Exact dimer ground states of the spin-(1, 1, 3/2) diamond chain

Each cell n ∈ ℤ has spins aₙ, bₙ and cₙ of lengths 1, 1 and 3/2 (ħ = 1), in that order. With Tₙ = aₙ + bₙ,

H = D + λV, D = Σₙ 0.5 Tₙ², V = Σₙ [cₙ·Tₙ₊₁ + cₙ·Tₙ].

Singlets on these dimers have energy 0. Bracket the range −λ₋ ≤ λ ≤ λ₊ in which no state is lower.

If C is a spin, or a sum of spins, outside a dimer of total spin T, and has length at most ℓ, then −r T²/2 ≤ C·T ≤ ℓ T²/2, with r = 1 for ℓ = ½ and ℓ + 1 otherwise, the triplet being the worst case. H ≥ 0 as long as each dimer's term in D pays for its terms in λV.

For λ > 0, the terms of V, grouped by dimer, obey (cₙ₋₁ + cₙ)·Tₙ ≥ −4 Tₙ²/2, so λ₊ ≥ 1/4.

Any state with ⟨λV⟩ < 0 wins once |λ| > ⟨D⟩/|⟨V⟩|. Trial states that gained little or nothing are left out. As a product state that repeats every two cells, couple a₁ with b₁ to a singlet, so that ⟨a₁·b₁⟩ = −2; couple c₁ with a₂ to total spin ½, pointing up, so that ⟨c₁·a₂⟩ = −5/2, ⟨cᶻ₁⟩ = 5/6 and ⟨aᶻ₂⟩ = −1/3; likewise c₂ with b₂, pointing up. Per cell this has ⟨D⟩ = 19/18 and ⟨V⟩ = −25/9, so λ₊ ≤ 19/50 ≈ 0.3800. The best state of a finite run, with singlets and unpolarized lone spins elsewhere, gives λ₊ ≤ 1/4 on c₁…c₂ (total spin 2). So λ₊ = 1/4 exactly. The upper bound comes from the finite run c₁…c₂, by a separate certificate that is not printed.

For λ < 0, the terms of −V, grouped by dimer, obey −(cₙ₋₁ + cₙ)·Tₙ ≥ −3 Tₙ²/2, so λ₋ ≥ 1/3.

As a product state that repeats every cell, point a₁, b₁, c₁ up. Per cell this has ⟨D⟩ = 3 and ⟨V⟩ = 6, so λ₋ ≤ 1/2. Finite runs give λ₋ ≤ 1/3 on c₁…c₂ (total spin 4). So λ₋ = 1/3 exactly. The upper bound comes from the finite run c₁…c₂, by a separate certificate that is not printed.